Inner projections for two electrons on a sphere around a magnetic monopole

Two electrons on a sphere that is pierced evenly by one flux quantum have H = ½(π₁² + π₂²) + V, with V = 8/r along the chord r, for unit radius. For a radius of 8 bohr the energy is E/64 hartree. The π are kinetic momenta, every Landau level is kept, and there is no Zeeman term. E is the second level with total angular momentum 0, whose states are spatially antisymmetric.

Bounds are rounded outwards (lower ones down, upper ones up). Gaps come from the printed numbers.

Write the state as f(r) times the free state in the lowest Landau level. On f, H = 1/2 + K + V, and means ⟨…⟩ have the weight r³ on [0, 2]. Here Krᵏ = ¼k(k + 4) rᵏ − k(k + 2) rᵏ⁻², so Kr = −3/r + (5/4)r, Kr² = −8 + 3r² and Kr³ = −15r + (21/4)r³. Its levels are 0, 3, 8, 15, 24, … ⟨Krᵏ⟩ = 0 and ⟨r⟩ = 8/5 give ⟨r⁻¹⟩ = 2/3, ⟨r²⟩ = 8/3, ⟨r³⟩ = 32/7, ⟨r⁴⟩ = 8, ⟨r⁵⟩ = 128/9, ⟨r⁶⟩ = 128/5 and ⟨r⁷⟩ = 512/11.

Schwarz's inequality gives V ≥ |g⟩⟨g|/⟨g²/V⟩ for any g. Choosing g = (K − ε)f makes this weaker repulsion solvable: it lifts as many of K's levels above ε as the quadratic form G = ⟨fg⟩ + ⟨g²/V⟩ has negative directions. Try f = 1 − (3/8)r², with Kf = 3 − (9/8)r² and 1/V = r/8:
⟨f²⟩ = ⟨1 − (3/4)r² + (9/64)r⁴⟩ = 1 − 2 + 9/8 = 1/8
⟨rf²⟩ = ⟨r − (3/4)r³ + (9/64)r⁵⟩ = 8/5 − 24/7 + 2 = 6/35.
So G = (3/140)(ε − 3)² − (1/8)(ε − 3), negative from 3.000 to 8.833. K's next level is 8, so this proves only E − 1/2 ≥ 8.

At ε = 9.328, two of three levels must be lifted:
f = 1 + 1.73r − 3.552r² + 1.253r³
g = −5.19/r + 19.088 − 32.76994r + 22.477056r² − 5.109734r³
⟨fg⟩ ≈ −0.1218
⟨g²/V⟩ ≈ 0.05373;
f = 1 − 0.8592r + 5.608r² − 3.085r³
g = 2.5776/r − 54.192 + 53.2156176r − 35.487424r² + 12.58063r³
⟨fg⟩ ≈ −19.75148
⟨g²/V⟩ ≈ 19.74977.
G ≈ [[−0.06807, 2.33×10⁻⁶], [2.33×10⁻⁶, −0.00171]] is negative definite, so E − 1/2 ≥ 9.328. Bazley's projection on 2, 3, 4, 8 and 16 of K's eigenfunctions gives 8.000, 9.3274, 9.3291, 9.33165 and 9.332061.

Building f from the first n of 1, r, r², …, with Rayleigh–Ritz in the same, encloses E − 1/2. Gaps are relative to V's shift of this level, about 6.33.
n | lower | upper | gap | time
3 | 7.99 | 9.49 | 24% | 10 ms
4 | 9.3285 | 9.3346 | 0.096% | 20 ms
6 | 9.3321225284 | 9.3321225353 | 1.1×10⁻⁷% | 20 ms
So 9.8321225284 ≤ E ≤ 9.8321225353.